Testing the harmonic approximation for a quartic single well

(a) A particle on the line has H = −d²/dx² + V with V = x⁴ + x³/4 (ħ²/2m = 1). E₀ is its lowest energy. Let C be the estimate of E₀ from the harmonic approximation at the minimum of V. Prove or refute the claim E₀ ≥ C.
(b) As in (a), with V = x⁴ + x³.
(c) As in (a), with V = x⁴ + 2x³.

Bounds are rounded outwards (lower ones down, upper ones up), and in the proof C is rounded towards E₀. Gaps and percentages come from the rounded numbers as printed.

(a) V has its least value −27/65536 at x = −3/16, where its second derivative in x is 9/64. So C = −27/65536 + √(9/128) < 0.265.

For real W(x), integrating ‖ψ′ + Wψ‖² by parts gives H = A†A + U, with A = d/dx + W and U = V + W′ − W². As A†A ≥ 0, E₀ ≥ inf U, and a number lies under U if the difference can be written with no negative term. With W = ax, U = x⁴ + x³/4 − a²x² + a, and inf U is largest near a = 0.907. For W = x,
  W′ = 1 and W² = x²
  U = x⁴ + x³/4 − x² + 1
  U − 3/5 = x⁴ + x³/4 − x² + 2/5 = (x² + x/8 − 3/5)² + (9/64)(x + 8/15)² + 7x²/160 ≥ 0
so E₀ ≥ 3/5 = 0.6. That exceeds C, so the claim is true here.

Upper bound. The mean energy of any trial state is at least E₀. Take ψ = φ = e^(−3x²/4), so that ψ′/φ = −3x/2. Averaging over the normalized φ², x is Gaussian with mean 0 and variance 1/3, so ⟨x²⟩ = 1/3, ⟨x³⟩ = 0 and ⟨x⁴⟩ = 1/3. Then
  kinetic = ⟨9x²/4⟩ = 3/4
  potential = ⟨x⁴ + x³/4⟩ = 1/3
and E₀ ≤ 3/4 + 1/3 = 13/12 < 1.084.

So 0.600 ≤ E₀ ≤ 1.084, a gap of 46% of the zero-point energy (1.05). Numerically (uncertified) E₀ ≈ 1.0518. On the same scale the lower bound misses it by 43%, and the upper by 3.1%. C ≈ 0.2648 lies below the numerical E₀ by 75% of that scale.

(b) V has its least value −27/256 at x = −3/4, where its second derivative in x is 9/4. So C = −27/256 + √(9/8) = 3√2/4 − 27/256 > 0.955.

Take ψ = φ = e^(−2(x + 1/4)²/3), so that ψ′/φ = −4x/3 − 1/3. Averaging over the normalized φ², x is Gaussian with mean −1/4 and variance 3/8, so ⟨x⟩ = −1/4, ⟨x²⟩ = 7/16, ⟨x³⟩ = −19/64 and ⟨x⁴⟩ = 145/256. Then
  kinetic = ⟨16x²/9 + 8x/9 + 1/9⟩ = 7/9 − 2/9 + 1/9 = 2/3
  potential = ⟨x⁴ + x³⟩ = 145/256 − 19/64 = 69/256
and E₀ ≤ 2/3 + 69/256 = 719/768 < 0.937. That is less than C, so the claim is false.

A valid lower bound. With W = bx + a, U = x⁴ + x³ − b²x² − 2abx + b − a², and inf U is largest near a = 0.291 and b = 0.880. For W = x + 1/3,
  W′ = 1 and W² = x² + 2x/3 + 1/9
  U = x⁴ + x³ − x² − 2x/3 + 8/9
  U − 11/25 = x⁴ + x³ − x² − 2x/3 + 101/225 = (x² + x/2 − 2/3)² + x²/12 + 1/225 ≥ 0
so E₀ ≥ 11/25 = 0.44.

So 0.440 ≤ E₀ ≤ 0.937, a gap of 49% of the zero-point energy (1.01). Numerically (uncertified) E₀ ≈ 0.9053. On the same scale the lower bound misses it by 46%, and the upper by 3.1%. C ≈ 0.9552 lies above the numerical E₀ by 4.9% of that scale.

(c) V has its least value −27/16 at x = −3/2, where its second derivative in x is 9. So C = −27/16 + √(9/2) = 3√2/2 − 27/16 > 0.43.

Take ψ = φ = e^(−3(x + 1)²/4), so that ψ′/φ = −3x/2 − 3/2. Averaging over the normalized φ², x is Gaussian with mean −1 and variance 1/3, so ⟨x⟩ = −1, ⟨x²⟩ = 4/3, ⟨x³⟩ = −2 and ⟨x⁴⟩ = 10/3. Then
  kinetic = ⟨9x²/4 + 9x/2 + 9/4⟩ = 3 − 9/2 + 9/4 = 3/4
  potential = ⟨x⁴ + 2x³⟩ = 10/3 − 4 = −2/3
and E₀ ≤ 3/4 − 2/3 = 1/12 < 0.09. That is less than C, so the claim is false.

A valid lower bound. With W = bx² + a, U = (1 − b²)x⁴ + 2x³ − 2abx² + 2bx − a², and inf U is largest near a = 0.590 and b = −0.462. For W = 3/5 − 2x²/5,
  W′ = −4x/5 and W² = 4x⁴/25 − 12x²/25 + 9/25
  U = 21x⁴/25 + 2x³ + 12x²/25 − 4x/5 − 9/25
  U + 51/80 = 21x⁴/25 + 2x³ + 12x²/25 − 4x/5 + 111/400 = (x + 3/2)²[(21/25)(x − 13/42)² + 3/70] + 2x²/75 ≥ 0
so E₀ ≥ −51/80 > −0.64.

So −0.64 ≤ E₀ ≤ 0.09, a gap of 44% of the zero-point energy (1.66). Numerically (uncertified) E₀ ≈ −0.026. On the same scale the lower bound misses it by 37%, and the upper by 7.0%. C ≈ 0.434 lies above the numerical E₀ by 28% of that scale.